Stark shift of diazomethane at 40 kV/cm

Treat diazomethane (SMILES C=[N+]=[N-]) as a rigid rotor with principal axes a, b and c, ignoring nuclear spin. Its calculated dipole (B3LYP/def2-SVPD) is 1.7 D along the a axis. With no angular momentum about the field, a state is a function of the field's direction n = (x, y, z) in the frame (a, b, c). In GHz, with its rounded rotational constants, a coupling of 0.5034 per D·kV/cm and L = −i n×∇ on the unit sphere,

H = 271.9 L_x² + 11.31 L_y² + 10.86 L_z² − 34.2x.

Bound its lowest eigenvalue E, and how well 40 kV/cm orients the dipole. All claims are about this model, not about experiment.

Bounds, including derived ones and any figure marked "at least", are rounded outwards (lower ones down, upper ones up). Gaps and percentages come from the printed bounds.

The field term alone gives E ≥ −34.2. To use the kinetic energy, take Barta's bound E ≥ min Hψ/ψ with ψ = exp(k·n). The linear part of this local energy is (22.17k_x − 34.2)x, when k_y = k_z = 0, and the rest is −271.9(n×k)_x² − 11.31(n×k)_y² − 10.86(n×k)_z². Cancelling the linear part, with k ≈ (1.54, 0, 0), proves E ≥ −27.0. The better choice k = (0.96, 0, 0) has

Hψ/ψ ≈ −12.917x − 10.009y² − 10.423z².

Add 10.43(x² + y² + z² − 1), which is zero, and complete the squares:

10.43(x − 0.6192)² + 0.4214y² + 0.006704z² − 14.429.

Done in exact fractions, this gives E ≥ −14.43.

From above, k = (1.14, 0, 0) has |⟨n⟩| = coth 2|k| − 1/(2|k|) = 0.582549, with |k| = 1.14000, and energy (0.582549/1.14000)(11.085·1.14² − 34.2·1.14). Hence E ≤ −12.56.

For a convergent ladder, keep the spherical harmonics up to J, and within the rest replace the field term by its minimum, −34.2. That lowers H and leaves only shell J + 1 coupled; higher shells lie above 10.86(J + 2)(J + 3) − 34.2. At J = 0 the coupled levels solve E = −34.2²/[3(−12.03 − E)], the rest of shell 1 lies at 248.56 and 249.01, and the bound is the least of all these.

J | lower | Ritz (upper) | gap/|E| | time
0 | −27 | 0 | 213% | 5 ms
1 | −13.6 | −11.5 | 17% | 5 ms
2 | −12.673 | −12.633 | 0.32% | 5 ms
3 | −12.66360 | −12.66327 | 0.0026% | 6 ms
4 | −12.663546 | −12.663544 | 1.6×10⁻⁵% | 7 ms

So the exponentials miss E by 14% from below and 0.82% from above, and the ladder passes them at J = 1 and J = 2. Second-order perturbation theory, −(34.2²/22.17)/3 = −17.59, is too low by at least 4.9. Harmonic libration about the field, with quanta 27.25 and 27.81, gives half their sum less 34.2, or −6.67, too high by at least 5.9.

E is concave in the field, and its slope against the relative field is −34.2⟨cos⟩, for the angle between dipole and field. At 39.6 and 40.4 kV/cm it is at least −12.46336 and −12.8645, against at most −12.66354 midway. So (−12.46336 + 12.66354)/0.01 ≤ 34.2⟨cos⟩ ≤ (−12.66354 + 12.8645)/0.01, and for diazomethane ⟨cos⟩ lies in [0.5853, 0.5877]. The next eigenvalue of this H, 22.17 above E without a field, lies in [27.62016, 27.62021] by the last row's matrices, which is 40.2837 to 40.2838 above it.

Gaps and ratios use the printed bounds unless stated. Intermediate decimals and uncertified values are each rounded from full precision. The comparisons with E use the table's best bounds, which are tighter than the worked exponentials'.